Temple's bound for H₉⁸⁺ as a piece of the square lattice

Nuclei 1–9, each of charge 1, are fixed in the xy plane at (0,0), (1,0), (1,1), (2,1), (2,2), (2,3), (3,0), (3,1) and (4,0), in units of 1.5. An electron in ℝ³, at distances r₁, …, r₉ from them, has H = −½Δ − 1/r₁ − … − 1/r₉ in atomic units. We enclose its ground energy E from a trial function's mean ⟨H⟩ and variance σ².

Bounds are rounded outwards (lower ones down, upper ones up), and gaps come from the printed numbers. Each basis's ⟨H⟩ and Eckart's numerator are rounded up, and ρ and Eckart's denominator down.

The point group C₂v makes the sites within {1,9}, {2,7} and {3,8} equivalent. The distances, which the sums use unrounded, are
site | to 1,9 | to 2,7 | to 3,8 | to 4 | to 5 | to 6 | others' charge/distance, summed | ⟨H⟩ in its 1s orbital
1 | 6 | 1.5, 4.5 | 2.12, 4.74 | 3.35 | 4.24 | 5.41 | 2.46 | −2.85
2 | 1.5, 4.5 | 3 | 1.5, 3.35 | 2.12 | 3.35 | 4.74 | 3.17 | −3.47
3 | 2.12, 4.74 | 1.5, 3.35 | 3 | 1.5 | 2.12 | 3.35 | 3.42 | −3.70
4 | 3.35 (×2) | 2.12 (×2) | 1.5 (×2) | – | 1.5 | 3 | 3.87 | −4.07
5 | 4.24 (×2) | 3.35 (×2) | 2.12 (×2) | 1.5 | – | 1.5 | 3.34 | −3.63
6 | 5.41 (×2) | 4.74 (×2) | 3.35 (×2) | 3 | 1.5 | – | 2.39 | −2.80

The ground state has no node, so the group leaves it unchanged, and all trial functions below are invariant too. If ρ is at most the next level of that symmetry, then ⟨(H−E)(H−ρ)⟩ ≥ 0, so E ≥ ⟨H⟩ − σ²/(ρ − ⟨H⟩) once ⟨H⟩ < ρ. Birman–Schwinger with N Sturmian shells on each of the 9 sites and a bounded tail certifies these floors under the first three such levels:
N | lowest | second | third | time
2 | −6.91 | −6.82 | −6.77 | 30 ms
4 | −4.66 | −4.17 | −3.91 | 40 ms
6 | −4.40 | −3.72 | −3.35 | 90 ms
8 | −4.36 | −3.64 | −3.24 | 0.3 s
11 | −4.349 | −3.619 | −3.206 | 2.4 s
So take ρ = −3.62.

As a first trial function u, add up
e^(−1.5rᵢ²) for i = 1,9;
−e^(−0.2rᵢ²) + 2e^(−1.5rᵢ²) for i = 2,7;
−e^(−0.2rᵢ²) + 4e^(−1.5rᵢ²) for i = 3,8;
5e^(−0.2r₄²) + 10e^(−1.5r₄²);
−e^(−0.2r₅²) + 4e^(−1.5r₅²).
With T = −½Δ and V = T − H, normalized u has ⟨T⟩ = 1.068, ⟨V⟩ = 5.250, ‖Tu‖² = 2.82, 2⟨Tu,Vu⟩ = 13.60 and ⟨V²⟩ = 29.51. So ⟨H⟩ is in [−4.182, −4.181] and σ² = ‖Hu‖² − ⟨H⟩² ≈ 2.82 − 13.60 + 29.51 − 17.49, from unrounded integrals, is at most 1.26, which gives E ≥ −4.182 − 1.26/0.561 ≥ −6.43.

Now give each site Gaussians with exponents 0.04×2.5ʲ, j = 0–31 for s, 1–10 for p, 1–6 for d and 2–4 for f, and keep their combinations of that symmetry; the interval integrals take 43 s. Temple uses the Ritz vector, and Lehmann's bound is Temple's maximized over the basis, which grows in j or in angular momentum, whichever gives the smaller σ². The split is the percentage of σ² within 0.1 of a site, from 0.1 to 1, and beyond 1 (uncertified).
basis | size | ⟨H⟩ | σ² ≤ | split | Temple | Lehmann | its gap/(−E)
s, j≤3 | 24 | −4.278 | 0.738 | 40/52/8 | −5.40 | −5.33 | 24%
s, j≤6 | 42 | −4.333 | 0.382 | 79/19/2 | −4.87 | −4.82 | 11%
s, j≤10 | 66 | −4.335 | 0.107 | 59/32/9 | −4.49 | −4.48 | 3.3%
s, j≤15 | 96 | −4.3353 | 0.0504 | 15/67/18 | −4.406 | −4.400 | 1.5%
sp, j≤15 | 186 | −4.3430 | 0.0147 | 53/37/10 | −4.364 | −4.360 | 0.39%
spd, j≤15 | 276 | −4.34368 | 0.00692 | 97/2/1 | −4.3533 | −4.3530 | 0.21%
spd, j≤20 | 306 | −4.34368 | 0.000898 | 77/16/7 | −4.3450 | −4.3449 | 0.028%
spd, j≤25 | 336 | −4.343687 | 0.000301 | 32/48/20 | −4.34411 | −4.34401 | 0.0074%
spdf, j≤25 | 390 | −4.343696 | 0.000145 | 57/30/13 | −4.34390 | −4.34387 | 0.0040%
spdf, j≤31 | 426 | −4.3436969 | 7.91×10⁻⁵ | 21/55/24 | −4.343807 | −4.343774 | 0.0018%
In the last row Temple's bound is 7.91×10⁻⁵/0.724 ≈ 0.00011 under ⟨H⟩, and beats the Sturmian floor −4.349.

Raising the top exponent from 37253 to 3.6×10⁶ divides σ² by 7.7 and lifts Temple's bound by 0.0083, while the unrounded ⟨H⟩ moves by 7×10⁻⁹. A missing cusp costs variance in proportion to (charge × ψ)² at the site. The best ψ has |ψ| = 0.032 at {1,9}, |ψ| = 0.15 at {2,7}, |ψ| = 0.31 at {3,8}, |ψ| = 0.63 at {4}, |ψ| = 0.27 at {5} and |ψ| = 0.034 at {6}, which, counting every site, predicts shares of <1%, 6%, 27%, 56%, 10% and <1%; within 0.1 of the sites, the row spd, j≤15 has <1%, 7%, 27%, 56%, 10% and <1%.

Leaving out some of the 426 functions moves the two unrounded bounds as follows:
left out | ⟨H⟩ rises by | Lehmann falls by
j>10 | 6.2×10⁻⁶ | 0.085
exponents up to 0.1 | 8.5×10⁻⁷ | 5.3×10⁻⁶
p | 0.00046 | 0.0090
d | 0.00040 | 0.0048
f | 9.1×10⁻⁶ | 0.00015
those on {1,9} | 0.00012 | 0.00047
those on {2,7} | 0.0029 | 0.0025
those on {3,8} | 0.012 | 0.060
those on {4} | 0.022 | 0.15
those on {5} | 0.0041 | 0.0033
those on {6} | 6.6×10⁻⁵ | 0.00034

The second level's floor from N = 2, −6.82, is under E itself and can't serve as ρ. With ρ = −4.17 from N = 4, Temple's last gap would be 0.00046 in place of 0.00011. Ignoring symmetry, ρ couldn't exceed the first excited level, about −3.799 (uncertified), which would widen the gap at least 1.3-fold. Lehmann's method with two levels under ρ = −3.21 gives E ≥ −4.343746. Its floor for the second level of this symmetry, with the second Ritz value, puts that level in [−3.610303, −3.610213], which is [0.73339, 0.73354] above E. By Eckart's inequality, at most (⟨H⟩ − E)/(ρ − E) ≤ 5.0×10⁻⁵/0.723 ≤ 7.0×10⁻⁵ of the last Ritz vector's squared norm lies outside the true state. Altogether −4.343746 ≤ E ≤ −4.3436969.